Four spinless fermions in a lattice of five wells, in one dimension

Four spinless fermions (ħ = m = 1) move in the continuum between hard walls at x = ±10, in the potential v(x) = −cos(πx/2). They have the softened dipolar repulsion w(r) = 0.5/(r² + 0.5625)^(3/2). E is the lowest level, and E′ the second level.

Bounds, including those on one-particle levels and Onsager's cost, are rounded outwards (lower ones down, upper ones up). Gaps come from the printed numbers.

The lowest one-particle levels are:
orbital | free wavenumber | energy to first order in v | certified at least
1 | (1/20)π | 0.0123 + 0 | −0.3252
2 | (1/10)π | 0.0493 + 0 | −0.3123
3 | (3/20)π | 0.1110 + 0 | −0.2953
4 | (1/5)π | 0.1974 + 0 | −0.2804
5 | (1/4)π | 0.3084 − 0.5000 | −0.2744
6 | (3/10)π | 0.4441 + 0 | 0.7148
Dropping w gives E ≥ −0.3252 − 0.3123 − 0.2953 − 0.2804 = −1.2132.

Onsager: w is positive definite, so the four particles with countercharges 0.4, 0.4, 0.4 and 0.4 at −8, −3.5, 3.5 and 8 have energy ≥ 0, self-terms included. In place of their repulsion, v gains 0.4w(|x + 8|) + 0.4w(|x + 3.5|) + 0.4w(|x − 3.5|) + 0.4w(|x − 8|), at a cost of ½(4 + 0.4² + 0.4² + 0.4² + 0.4²)w(0) + 0.32w(4.5) + 0.16w(7) + 0.32w(11.5) + 0.16w(16) ≤ 2.752. The new levels give E ≥ −0.293 − 0.070 − 0.068 + 0.013 − 2.752 = −3.170, worse than dropping w.

A preliminary trial state gives E ≤ −1.18. Bazley's inequality w ≥ P[P(w + c)⁻¹P]⁻¹P − c holds for any projection P and shift c > 0. If P keeps the orbital products with energy under the cutoff −1.18 + 6c, all others stay at or above −1.18, and a finite matrix gives the bound. Projected singly, the pairs in the orbitals (1,2,3,4), even or odd under exchange, would trade means for harmonic means:
pair | number | ⟨w⟩ | 1/⟨1/(w + 0.15)⟩ − 0.15
(1,2) odd | 1 | 0.1204 − 0.1166 ≈ 0.0038 | 0.0034
(1,3) odd | 1 | 0.122 − 0.116 ≈ 0.006 | 0.005
(1,4) odd | 1 | 0.063 − 0.058 ≈ 0.005 | 0.004
(2,3) odd | 1 | 0.066 − 0.061 ≈ 0.005 | 0.004
(2,4) odd | 1 | 0.124 − 0.118 ≈ 0.006 | 0.005
(3,4) odd | 1 | 0.125 − 0.121 ≈ 0.004 | 0.003
First order is about −1.2132 + 0.0038 + 0.006 + 0.005 + 0.005 + 0.006 + 0.004 ≈ −1.183. The cutoff −0.28 keeps five states and gives −1.188. The best trial state's main configurations in the first eight orbitals have these uncertified weights.
orbitals | energy | in that matrix's lowest state | in the best trial state
(1,2,3,4) | −0.3252 − 0.3123 − 0.2953 − 0.2804 = −1.2132 | 0.9577 | 0.9505
(1,2,4,5) | −0.3252 − 0.3123 − 0.2804 − 0.2744 = −1.1923 | 0.0418 | 0.0487
(2,3,4,5) | −0.3123 − 0.2953 − 0.2804 − 0.2744 = −1.1624 | 0.0005 | 0.0006
all others | – | under 0.0005 | 0.0002

Rayleigh–Ritz gives upper bounds, and gaps are relative to w's effect, 0.0282.
c | cutoff | states | lower | upper | gap | time
0.15 | −0.28 | 5 | −1.1871 | −1.1846 | 8.9% | 60 ms
0.3 | 0.62 | 55 | −1.18562 | −1.18485 | 2.7% | 90 ms
0.5 | 1.82 | 209 | −1.18524 | −1.18494 | 1.1% | 0.16 s
0.7 | 3.02 | 504 | −1.18511 | −1.18496 | 0.53% | 0.36 s
1 | 4.82 | 1279 | −1.185035 | −1.184982 | 0.19% | 1.7 s
At the fixed cutoff 3.02, c = 0.035 gives −1.18546, c = 0.35 gives −1.18517, c = 0.7 gives −1.18511 and c = 0.77 gives only the omitted states' 3.02 − 6 × 0.77 = −1.6. Altogether −1.185035 ≤ E ≤ −1.184982.

The same method encloses the other states.
state | bound without w | main orbitals and weight | lower | upper | minus E
second level | −1.2072 | (1,2,3,5), 97% | −1.174903 | −1.174842 | [0.010079, 0.010193]
third level | −1.1923 | (1,2,4,5), 94% | −1.160651 | −1.160589 | [0.024331, 0.024446]

Other repulsions give:
w | E | E′ − E
0.05/(r² + 0.5625)^(3/2) | [−1.21002, −1.21001] | [0.00635, 0.00637]
0.125/(r² + 0.5625)^(3/2) | [−1.20568, −1.20566] | [0.00694, 0.00698]
0.25/(r² + 0.5625)^(3/2) | [−1.19864, −1.19858] | [0.00794, 0.00807]
0.75/(r² + 0.5625)^(3/2) | [−1.17214, −1.17191] | [0.01191, 0.01240]